Raising a lower bound a few operators at a time: 6 electrons in 5 orbitals of the molecule C=CN=O, with one electron added

The molecule C₂H₃NO (SMILES C=CN=O, with its heavy atoms numbered from the left). It lies in the xy plane. Bond lengths in Å: C2–N 1.39; N–O 1.22. We keep 6 electrons in 5 atom-centred combinations of RHF/6-31G orbitals, and freeze the other 24. They are 1 = sp(C2→N), 2 = sp(N→C2), 3 = pz(N), 4 = pz(O), 5 = p(O).

Let a_p and b_p remove an up and a down electron from orbital p, and E_pq = a_p†a_q + b_p†b_q. Then H = Σ h_pq E_pq + ½ Σ (pq|rs) (E_pq E_rs − δ_qr E_ps) is defined by these rounded integrals, with h_pq = h_qp and (pq|rs) = (qp|rs) = (rs|pq). Any others are set to zero. That can drop small repulsion integrals, apart from their mean field, which we add to h. With that and the rounding, this H is only a model of the active space. Energies are in millihartree.
h11 = −2173, h22 = −2998, h33 = −2656, h44 = −3064, h55 = −3098, h12 = −564, h15 = −1, h25 = 100, h34 = −113
(11|11) = 800, (11|22) = 541, (11|33) = 416, (11|44) = 265, (11|55) = 262, (22|22) = 979, (22|33) = 718, (22|44) = 363, (22|55) = 364, (33|33) = 710, (33|44) = 366, (33|55) = 358, (44|44) = 780, (44|55) = 715, (55|55) = 809
(12|12) = 15, (13|13) = 3, (14|14) = 2, (23|23) = 74, (25|25) = 3, (34|34) = 5, (45|45) = 40
(11|12) = 26, (11|15) = 6, (11|25) = 8, (11|34) = −12, (22|12) = 15, (22|25) = 19, (22|34) = −19, (33|12) = −5, (33|25) = 6, (33|34) = −14, (44|15) = −5, (44|34) = −11, (55|15) = −6, (55|34) = −10
(13|23) = 2, (14|23) = 3, (23|24) = −4, (23|45) = −2, (25|34) = −2

Here we add one electron, and keep the same orbitals and geometry.

E₀ is the lowest energy of this finite-basis H for 7 electrons with total spin 1/2. ⟨H⟩ is linear in the moments γ_pq = ⟨E_pq⟩ and Γ(pq|rs) = ⟨E_pq E_rs⟩ − δ_qr γ_ps, the spin-free one- and two-electron reduced density matrices (RDMs). As H is real, we can take the state to be real, with γ_pq = γ_qp and Γ(pq|rs) = Γ(rs|pq) = Γ(qp|sr). Minimizing ⟨H⟩ over all values of the moments that meet a chosen set of necessary conditions is a semidefinite program, and gives a lower bound (the variational 2-RDM method, or bootstrap).

Our operators are the excitations E_pq, the triplet excitations M_pq = √6 b_p†a_q, the singlet pairs S_pq = b_q a_p + b_p a_q, the triplet pairs T_pq = √6 a_q a_p, the hole pairs S† and T†, and c_p = √2 a_p and c†. The square roots only clear fractions. Averaging a state over all directions of its spin leaves γ and Γ unchanged, so we always do so, for trial states too. Then γ and Γ determine the averages of our operators' products. Normal ordering gives
⟨S_pq†S_rs⟩ = Γ(pr|qs) + Γ(ps|qr)
⟨T_pq†T_rs⟩ = Γ(pr|qs) − Γ(ps|qr)
For holes, add 2δ_pq w_rs + 2δ_rs w_pq − δ_ps w_rq − δ_rq w_ps to each Γ(pq|rs), where w = δ − γ.

The N-representability conditions that we impose are:
- Sum rules, two for the number of electrons and one for the total spin: Σ γ_pp = 7, Σ_r Γ(pq|rr) = 6γ_pq and Σ Γ(pq|qp) = −12.
- Box bounds: 0 ≤ γ_pp ≤ 2, 0 ≤ Γ(pp|qq) ≤ 4, and any other γ is within ±1 and Γ within ±2.
- ⟨A†A⟩ ≥ 0 for each single operator A above.
- The square O†O has ⟨O†O⟩ ≥ 0 for every real combination O of the operators in a chosen basis, so that their moment matrix ⟨A†B⟩ is positive semidefinite. It has a block for each type of operator, and the constant 1 counts as type E. Complete blocks give the P (S, T), Q (S†, T†) and G (E, M) conditions.

This H is small enough to diagonalize, so we do that first. To make a trial state, we take the main kets of the exact lowest state, and optimize and round their amplitudes. This trial state, which we don't normalize, gives an upper bound. In its kets, pq creates the singlet pair a_p†b_q† + a_q†b_p†, pp creates a_p†b_p†, and a lone p creates a_p†.
ψ = 100|12 44 55 3⟩ + 86|22 44 55 3⟩ + 79|11 44 55 3⟩ − 69|12 33 55 4⟩ − 62|11 33 55 4⟩ − 56|22 33 55 4⟩ + 19|15 22 44 3⟩ − 17|11 25 44 3⟩ − 9|15 22 33 4⟩ + 8|11 25 33 4⟩ + 6|23 44 55 1⟩ + 3|11 22 55 4⟩ + 2|11 22 44 3⟩
Its energy is U ≈ −11288.557, and its correlation energy, counted from the determinant of its most occupied natural orbitals, is 17.8. The orbitals hold 1.01, 1.03, 1.33, 1.67 and 1.97 electrons, each rounded separately. By the gap we mean U minus the lower bound, and by a gain or loss a rise or fall of the lower bound. We also solve with complete blocks beforehand, and use that bound and E₀ to judge our progress and decide when to stop.

We start with these operators in the basis:
Complete blocks: E, M
The bound is then −11296.25.

At each step we look for single operators or small groups that would rule out the current minimizer, and shortlist them, mainly by cheap estimates that use ψ. We try each candidate by solving again, and keep the one that raises the bound most per operator. Those that we show or work through are picked afterwards: the winner, and a sample that favours large gains and violations. Choices are made before rounding, and ties or very near ties are broken arbitrarily. Gains, losses and computed bounds follow from the rounded gaps, so a very small gain or loss shows as zero. Moments, matrix entries, weights and other diagnostics are each rounded from unrounded values, so they can disagree in the last digits, or show as zero when small. Numbers are computed in floating point unless they are called proved. Proved bounds are rounded outwards, and the windows between them come from the printed numbers, as do percentages. By the minimizer we mean the optimal moments, taken near their analytic centre if they aren't unique.

The dual solution is a certificate: it writes ⟨H⟩ as the bound plus nonnegative terms, such as weighted squares. A term's slack is its value in ψ, so the slacks add up to the gap and show where the bound, or ψ, falls short. In a tight certificate, an operator's square can therefore have a large weight only if the operator nearly annihilates ψ. A certificate's split into squares isn't unique, so squares that we quote in different places can come from different splits. If a square averages to −v at the minimizer, forcing it up to zero should raise the bound by about kv²/2, where k is its stiffness. A new operator often gains more than that, since it allows other squares too. One extra solve gives the stiffness of every square: 1/k = gᵀ(∇²Φ)⁻¹g, where g is the gradient of that average with respect to the independent moments, and Φ = −μ Σ log det is the interior-point solver's barrier, summed over the blocks and scalar inequalities, at the central path's point with μ = gap/200.

Step 1. The gap is 7.69. We try 22 candidates, and show 7.
Slack in each block or other part of the certificate, leaving out any that rounds to zero: single operators 1.9, E 3.7, M 2.1.
Terms with most slack, taking at most one from each block: the square of E32 + 0.66 E23 + 0.63 E41 + 0.51 E13 + … with weight 118 has 2.0; the square of M32 + 0.69 M41 + 0.49 M13 + 0.44 M23 + … with weight 31 has 1.3; the square of T45† with weight 112 has 1.0.
The off-diagonal moments that lower the minimizer's energy most, relative to ψ, are γ25 = −0.192 (−0.171 in ψ; coefficient 200 in ⟨H⟩, counting every term with this moment), Γ(23|23) = −0.06 (−0.01 in ψ; coefficient 74 in ⟨H⟩) and Γ(45|45) = −0.020 (0.000 in ψ; coefficient 40 in ⟨H⟩).
add | lowest eigenvector of the enlarged matrix | eigenvalue −v | eigenvector's square in ψ | k | kv²/2 | gain
S11†, S12†, S33† | 0.7 S33† + 0.6 S11† + 0.4 S12† | −0.091 | 0.0039 | 470 | 1.9 | 1.38
S23†, S45† | S45† + 0.09 S23† | −0.0026 | 0.00006 | 56000 | 0.19 | 0.33
S33†, S44†, S55† | 0.7 S55† + 0.6 S33† + 0.4 S44† | −0.083 | 0.0004 | 180 | 0.62 | 0.80
S33†, S55† | 0.7 S33† + 0.7 S55† | −0.065 | 0.0005 | 210 | 0.44 | 0.39
S35†, S45† | 0.9 S45† + 0.3 S35† | −0.0036 | 0.00012 | 25000 | 0.16 | 0.30
T13†, T45† | T45† + 0.08 T13† | −0.0065 | 0.00038 | 41000 | 0.87 | 1.09
T24†, T45† | T45† + 0.1 T24† | −0.0066 | 0.00021 | 37000 | 0.81 | 1.32
We keep T24† and T45†.

Step 2. The gap is 6.37. We try 22 candidates, and show 8.
(a) The minimizer has Γ(23|23) = −0.07 (−0.01 in ψ; coefficient 74 in ⟨H⟩). For A = S33†, B = S22† and C = S12†,
⟨A†A⟩ = 4 − 4γ33 + 2Γ(33|33) = 0
⟨A†B⟩ = 2Γ(23|23) = −0.13, ⟨B†B⟩ = 4 − 4γ22 + 2Γ(22|22) = 0.78
⟨A†C⟩ = 2Γ(13|23) = 0.01, ⟨B†C⟩ = −2γ12 + 2Γ(12|22) = −0.94, ⟨C†C⟩ = 2 − γ11 − γ22 + Γ(11|22) + Γ(12|21) = 1.13
So O = A + 0.8B + 0.6C has ⟨O†O⟩ = −0.19, against 0.004 in ψ.
Adding S12†, S22† and S33† would give the enlarged matrix the lowest eigenvalue −0.10, whose eigenvector's square has stiffness 430, which suggests a gain of 2.2. They gain 1.15.
(b) The minimizer has Γ(35|45) = 0.024 (0.000 in ψ; coefficient 0 in ⟨H⟩) and Γ(55|55) = 1.919 (1.937 in ψ). For A = S34† and B = S55†,
⟨A†A⟩ = 2 − γ33 − γ44 + Γ(33|44) + Γ(34|43) = 0
⟨A†B⟩ = 2Γ(35|45) = 0.049, ⟨B†B⟩ = 4 − 4γ55 + 2Γ(55|55) = 0
So O = A − B has ⟨O†O⟩ = −0.10, against 0.001 in ψ.
Adding S34† and S55† would give eigenvalue −0.049 and stiffness 470, so we expect 0.56. They gain 0.42.
(c) The minimizer has Γ(44|55) = 3.252 (3.279 in ψ) and Γ(25|44) = −0.332 (−0.299 in ψ; coefficient 0 in ⟨H⟩). For A = T45†, B = T24† and C = T13†,
⟨A†A⟩ = 6 − 3γ44 − 3γ55 + Γ(44|55) − Γ(45|54) = 0.0061
⟨A†B⟩ = 3γ25 + Γ(24|45) − Γ(25|44) = −0.0563, ⟨B†B⟩ = 6 − 3γ22 − 3γ44 + Γ(22|44) − Γ(24|42) = 0.519
⟨A†C⟩ = Γ(14|35) − Γ(15|34) = −0.0797, ⟨B†C⟩ = Γ(12|34) − Γ(14|32) = 0.7115, ⟨C†C⟩ = 6 − 3γ11 − 3γ33 + Γ(11|33) − Γ(13|31) = 0.980
So O = A − 0.36B + 0.34C has ⟨O†O⟩ = −0.0012, against 0.0022 in ψ.
Adding T13† would give eigenvalue −0.00092 and stiffness 11000, so we expect less than 0.01. It gains 0.01.
Gains from other candidates: S11†, S12† and S33† → 1.18; S24† and S45† → 1.02; S33† and S55† → 0.44; S44† and S55† → 0.43; T12†, T25† and T34† → 0.24.
We keep S24† and S45†. To see why S45† and S24† go together, note that S45†|15 22 33 4⟩ = S24†|12 33 55 4⟩. These kets have amplitudes −9 and −69 in ψ, so they cancel in S45† − 0.13 S24†. Its square averages to 0.000021 in ψ, against 0.0029 for S45† alone. The new certificate has S24† in the square of S45† − 0.1 S24†, with weight 443, and its cross terms with S24† supply 92 of the coefficient 200 of γ25 in ⟨H⟩.

Step 3. The gap is 5.35. We try 18 candidates, and show 9.
(a) The minimizer has Γ(23|23) = −0.06 (−0.01 in ψ; coefficient 74 in ⟨H⟩). For A = S33†, B = S22† and C = S12†,
⟨A†A⟩ = 4 − 4γ33 + 2Γ(33|33) = 0.00
⟨A†B⟩ = 2Γ(23|23) = −0.12, ⟨B†B⟩ = 4 − 4γ22 + 2Γ(22|22) = 0.78
⟨A†C⟩ = 2Γ(13|23) = 0.01, ⟨B†C⟩ = −2γ12 + 2Γ(12|22) = −0.94, ⟨C†C⟩ = 2 − γ11 − γ22 + Γ(11|22) + Γ(12|21) = 1.13
So O = A + 0.8B + 0.6C has ⟨O†O⟩ = −0.18, against 0.004 in ψ.
Adding S12†, S22† and S33† would give eigenvalue −0.085 and stiffness 390, so we expect 1.4. They gain 0.92, though none of them helps alone.
(b) The minimizer has Γ(23|23) = −0.06 (−0.01 in ψ; coefficient 74 in ⟨H⟩) and Γ(35|35) = −0.029 (0.000 in ψ; coefficient 0 in ⟨H⟩). For A = S33†, B = S22†, C = S12† and D = S55†,
⟨A†A⟩ = 4 − 4γ33 + 2Γ(33|33) = 0.00
⟨A†B⟩ = 2Γ(23|23) = −0.12, ⟨B†B⟩ = 4 − 4γ22 + 2Γ(22|22) = 0.78
⟨A†C⟩ = 2Γ(13|23) = 0.01, ⟨B†C⟩ = −2γ12 + 2Γ(12|22) = −0.94, ⟨C†C⟩ = 2 − γ11 − γ22 + Γ(11|22) + Γ(12|21) = 1.13
⟨A†D⟩ = 2Γ(35|35) = −0.06, ⟨B†D⟩ = 2Γ(25|25) = 0.03, ⟨C†D⟩ = 2Γ(15|25) = −0.03, ⟨D†D⟩ = 4 − 4γ55 + 2Γ(55|55) = 0
So O = A + 0.6B + 0.5C + 0.5D has ⟨O†O⟩ = −0.19, against less than 0.001 in ψ.
Adding S12†, S22†, S33† and S55† would give eigenvalue −0.10 and stiffness 330, so we expect 1.7. They gain 1.37.
Gains from other candidates: S11, S12, S33 and S34 → 0.02; S11†, S12† and S33† → 0.96; S22† and S33† → 0.28; S33† and S55† → 0.33; S34† and S55† → 0.29; T12† and T25† → 0.07; T12†, T25† and T34† → 0.27.
We keep S12†, S22†, S33† and S55†. The operator S12† + S22† puts an electron into the bonding combination of sp(C2→N) and sp(N→C2), φ1 + φ2 (where φ_p is orbital p), which already holds 1.99 electrons. So its square averages to only 0.029 in ψ, against 1.1 for S12† alone. The new certificate has S12† in the square of S33† + 0.9 S22† + 0.76 S55† + 0.71 S12†, with weight 8.2, and its cross terms with S12† supply 21 of the coefficient 30 of Γ(12|22) in ⟨H⟩.

Step 4. The gap is 3.98. We try 21 candidates.
Terms with most slack: the square of E32 + 0.65 E41 + 0.55 E23 + 0.41 E13 + … with weight 96 has 1.2; the square of M32 + 0.68 M41 + 0.54 M42 + 0.27 M13 + … with weight 48 has 0.9.
Off the diagonal, the energy is lowered most by Γ(23|32) = −0.735 (−0.707 in ψ; coefficient 74 in ⟨H⟩), γ25 = −0.178 (−0.171 in ψ; coefficient 200 in ⟨H⟩), Γ(23|23) = −0.024 (−0.007 in ψ; coefficient 74 in ⟨H⟩) and Γ(22|25) = −0.106 (−0.099 in ψ; coefficient 38 in ⟨H⟩).
As a check, we then solve for each operator not yet in block S†, with these gains: S11† → 0.05; S13† → 0.03; S14† → 0.01; S15† → 0.02; S23† → 0.02; S25† → 0.07; S34† → 0.03; S35† → 0.03; S44† → 0.20.
And for each not yet in block T†: T12† → 0.00; T13† → 0.00; T14† → 0.00; T15† → 0.00; T23† → 0.00; T25† → 0.00; T34† → 0.00; T35† → 0.02.
The best of these is also the best of our candidates. We keep S44†, which puts a singlet pair into pz(O).

Step 5. The gap is 3.78. We try 20 candidates, and show 4.
Slack by part: single operators 0.44, E 1.86, M 1.35, S† 0.09, T† 0.04.
Gains from some candidates: S11†, S15† and S25† → 0.21; S25† → 0.06; S34† → 0.08; T12†, T25† and T34† → 0.21.
A larger group can help where its members can't. So when progress is slow, we may also add many of a block's operators at once, and repeatedly drop those that the certificate needs least. Of the groups along the way that are small enough for one step (never over 14) and keep over 15% of the gain that the pruning starts with, we take the one that gains most per operator. Blocks that are hardly violated or lack fewer than four operators are left out. A dash means that the operators added gain too little to be worth pruning, or that pruning left no such group.
block | lowest eigenvalue if complete | missing operators | gain from all | group left by pruning | its gain | per operator
S | −0.057 | 15 | 0.47 | S11, S12, S22, S33, S34, S44 | 0.45 | 0.075
S† | −0.026 | 8 | 0.57 | S11†, S13†, S15†, S23†, S25†, S35† | 0.49 | 0.082
T† | −0.0053 | 8 | 0.37 | T12†, T13†, T15†, T23†, T25†, T34†, T35† | 0.36 | 0.051
We keep S11†, S13†, S15†, S23†, S25† and S35†.

Step 6. The gap is 3.29. We try 11 candidates, and show 6.
(a) The minimizer has Γ(35|53) = −1.307 (−1.313 in ψ; coefficient 0 in ⟨H⟩) and Γ(25|43) = −0.099 (−0.094 in ψ; coefficient −4 in ⟨H⟩). For A = T35† and B = T24†,
⟨A†A⟩ = 6 − 3γ33 − 3γ55 + Γ(33|55) − Γ(35|53) = 0.0391
⟨A†B⟩ = Γ(23|45) − Γ(25|43) = 0.1472, ⟨B†B⟩ = 6 − 3γ22 − 3γ44 + Γ(22|44) − Γ(24|42) = 0.523
So O = A − 0.3B has ⟨O†O⟩ = −0.0022, against 0.00033 in ψ.
Adding T35† would give eigenvalue −0.0022 and stiffness 46000, so we expect 0.11. It gains 0.15.
(b) The minimizer has Γ(35|45) = −0.0011 (−0.0001 in ψ; coefficient 0 in ⟨H⟩). For A = S34† and B = S55†,
⟨A†A⟩ = 2 − γ33 − γ44 + Γ(33|44) + Γ(34|43) = 0.0001
⟨A†B⟩ = 2Γ(35|45) = −0.0021, ⟨B†B⟩ = 4 − 4γ55 + 2Γ(55|55) = 0.0003
So O = A + B has ⟨O†O⟩ = −0.0038, against 0.00002 in ψ.
Adding S34† would give eigenvalue −0.0031 and stiffness 5900, so we expect 0.03. It gains 0.06.
Gains from other candidates: S14† → 0.02; T12† and T15† → 0.08; T12† and T25† → 0.17; T12†, T25† and T34† → 0.34.
We keep T35†, which puts a triplet pair into pz(N) and p(O). The new certificate has T35† in the square of T35† − 0.29 T24† − 0.07 T45†, with weight 113, and its cross terms with T35† supply −16 of the coefficient −20 of Γ(34|55) in ⟨H⟩.

Step 7. The gap is 3.14. We try 10 candidates, and show 7.
(a) The minimizer has Γ(14|23) = −0.007 (0.005 in ψ; coefficient 6 in ⟨H⟩) and Γ(15|22) = 0.264 (0.259 in ψ; coefficient 0 in ⟨H⟩). For A = T12†, B = T34† and C = T25†,
⟨A†A⟩ = 6 − 3γ11 − 3γ22 + Γ(11|22) − Γ(12|21) = 0
⟨A†B⟩ = Γ(13|24) − Γ(14|23) = 0.0032, ⟨B†B⟩ = 6 − 3γ33 − 3γ44 + Γ(33|44) − Γ(34|43) = 0
⟨A†C⟩ = 3γ15 + Γ(12|25) − Γ(15|22) = −0.0031, ⟨B†C⟩ = Γ(23|54) − Γ(24|53) = 0.001, ⟨C†C⟩ = 6 − 3γ22 − 3γ55 + Γ(22|55) − Γ(25|52) = 0.001
So O = A − 0.8B + 0.7C has ⟨O†O⟩ = −0.010, against 0.0008 in ψ.
Adding T12†, T25† and T34† would give eigenvalue −0.0045 and stiffness 28000, so we expect 0.28. They gain 0.32, though none of them helps alone.
(b) The minimizer has Γ(34|44) = 0.4664 (0.4685 in ψ; coefficient −22 in ⟨H⟩). For A = S34† and B = S44†,
⟨A†A⟩ = 2 − γ33 − γ44 + Γ(33|44) + Γ(34|43) = 0.0001
⟨A†B⟩ = −2γ34 + 2Γ(34|44) = −0.0023, ⟨B†B⟩ = 4 − 4γ44 + 2Γ(44|44) = 0.0000
So O = A + B has ⟨O†O⟩ = −0.0045, against 0.00018 in ψ.
Adding S34† would give eigenvalue −0.0043 and stiffness 13000, so we expect 0.12. It gains 0.12.
Gains from other candidates: S14† → 0.04; T12† and T25† → 0.15; T12† and T34† → 0.11; T13† → 0.02; T23† → 0.07.
We keep S34†, which puts a singlet pair into pz(N) and pz(O).

Step 8. The gap is 3.02. We try 10 candidates, and show 7.
(a) The minimizer has Γ(14|23) = −0.007 (0.005 in ψ; coefficient 6 in ⟨H⟩). For A = T12† and B = T34†,
⟨A†A⟩ = 6 − 3γ11 − 3γ22 + Γ(11|22) − Γ(12|21) = 0
⟨A†B⟩ = Γ(13|24) − Γ(14|23) = 0.0032, ⟨B†B⟩ = 6 − 3γ33 − 3γ44 + Γ(33|44) − Γ(34|43) = 0
So O = A − B has ⟨O†O⟩ = −0.0064, against 0.00053 in ψ.
Adding T12† and T34† would give eigenvalue −0.0032 and stiffness 23000, so we expect 0.12. They gain 0.13, though neither helps alone.
(b) The minimizer has Γ(14|23) = −0.007 (0.005 in ψ; coefficient 6 in ⟨H⟩). For A = T12†, B = T34† and C = T25†,
⟨A†A⟩ = 6 − 3γ11 − 3γ22 + Γ(11|22) − Γ(12|21) = 0
⟨A†B⟩ = Γ(13|24) − Γ(14|23) = 0.0032, ⟨B†B⟩ = 6 − 3γ33 − 3γ44 + Γ(33|44) − Γ(34|43) = 0
⟨A†C⟩ = 3γ15 + Γ(12|25) − Γ(15|22) = −0.0031, ⟨B†C⟩ = Γ(23|54) − Γ(24|53) = 0.001, ⟨C†C⟩ = 6 − 3γ22 − 3γ55 + Γ(22|55) − Γ(25|52) = 0.000
So O = A − 0.8B + 0.7C has ⟨O†O⟩ = −0.011, against 0.0008 in ψ.
Adding T12†, T25† and T34† would give eigenvalue −0.0047 and stiffness 26000, so we expect 0.29. They gain 0.30, though none of them helps alone.
(c) The minimizer has Γ(23|32) = −0.721 (−0.707 in ψ; coefficient 74 in ⟨H⟩) and Γ(22|33) = 1.339 (1.347 in ψ). For A = S14† and B = S23†,
⟨A†A⟩ = 2 − γ11 − γ44 + Γ(11|44) + Γ(14|41) = 0.1627
⟨A†B⟩ = Γ(12|43) + Γ(13|42) = 0.20762, ⟨B†B⟩ = 2 − γ22 − γ33 + Γ(22|33) + Γ(23|32) = 0.2636
So O = A − 0.8B has ⟨O†O⟩ = −0.00079, against 0.0052 in ψ.
Adding S14† would give eigenvalue −0.00083 and stiffness 30000, so we expect 0.01. It gains 0.02.
Gains from other candidates: T12†, T15† and T25† → 0.25; T12† and T25† → 0.18; T13† → 0.04; T14† → 0.03.
We keep T12†, T25† and T34†.

With 20 operators added, the bound is −11291.274 and the gap is 2.717. We stop here to keep the program small.

To judge what completing one block would gain, we can add up kv²/2 over the negative eigenvectors that it would have at the last minimizer:
block | lowest eigenvalue | Σ kv²/2 | gain
S | −0.074 | 0.89 | 0.744
S† | −0.00053 | 0.005 | 0.011
T | 0.0080 | 0 | 0.000
T† | −0.0011 | 0.053 | 0.172
Completing every block, which gives all of P, Q and G, would leave a gap of 1.772. Adding the T1 and T2 conditions as well, ⟨O†O + OO†⟩ ≥ 0 for every cubic O, would leave 0.212.

To see which of the first 7 choices still matter, we take each out of the final basis in turn:
operators | gain when added | loss if removed now
T24†, T45† | 1.32 | 0.98
S24†, S45† | 1.02 | 0.95
S12†, S22†, S33†, S55† | 1.37 | 1.03
S44† | 0.20 | 0.203
S11†, S13†, S15†, S23†, S25†, S35† | 0.49 | 0.73
T35† | 0.15 | 0.167
S34† | 0.12 | 0.106

Call an orbital full if it holds over 1.5 electrons in ψ, empty if under 0.5, and otherwise half-full. This is what the bound loses when a whole class of operators is taken out of the basis, leaving aside the constant and any linear operators:
block | takes electrons from | puts them into | operators | loss
E | half-full | half-full | 9 | 9.86
E | full | half-full | 6 | 0.68
E | half-full | full | 6 | 1.66
E | full | full | 4 | 0.153
M | half-full | half-full | 9 | 4.75
M | full | half-full | 6 | 0.159
M | half-full | full | 6 | 0.33
M | full | full | 4 | 0.135
S† | – | half-full, half-full | 6 | 1.59
S† | – | full, half-full | 5 | 0.75
S† | – | full, full | 3 | 1.44
T† | – | half-full, half-full | 1 | 0.29
T† | – | full, half-full | 4 | 1.41
T† | – | full, full | 1 | 0.98

The sum-of-squares certificate for the conditions that we chose, rounded to rational numbers and verified in exact arithmetic, proves E₀ ≥ −11291.275. These are some of its main squares:
weight | operator | slack
211 | E22 − 0.65 E21 + 0.53 E12 − 0.66 + … | 0.13
163 | E44 − 0.79 E43 + 0.28 E34 − 1.36 + … | 0.17
95 | E32 + 0.51 E23 − 0.42 E31 + 0.4 E13 + … | 1.09
68 | M21 − 0.94 M22 − 0.71 M12 + 0.57 M11 + … | 0.15
52 | S11† + 0.66 S15† − 0.59 S25† − 0.52 S22† + … | 0.03
31 | M52 + 0.8 M12 − 0.53 M11 − 0.53 M55 + … | 0.08
The operator E22 − E21 takes an electron from the antibonding combination of sp(N→C2) and sp(C2→N), φ2 − φ1, which holds only 0.05 electrons. So its square averages to only 0.075 in ψ, against 1.5 for E22 alone.
The operator E32 − E31 takes an electron from the antibonding combination of sp(N→C2) and sp(C2→N), φ2 − φ1, which holds only 0.05 electrons. So its square averages to only 0.036 in ψ, against 0.32 for E32 alone.
The operator M21 + M11 puts an electron into the bonding combination of sp(N→C2) and sp(C2→N), φ2 + φ1, which already holds 1.99 electrons. So its square averages to only 0.050 in ψ, against 1.2 for M21 alone.

With the trial state, we have proved −11291.275 ≤ E₀ ≤ −11288.557, a window of 2.718, or 15% of ψ's correlation energy. Our earlier diagonalization gave E₀ ≈ −11288.756, so the lower bound is off by 2.519 and the upper by 0.199.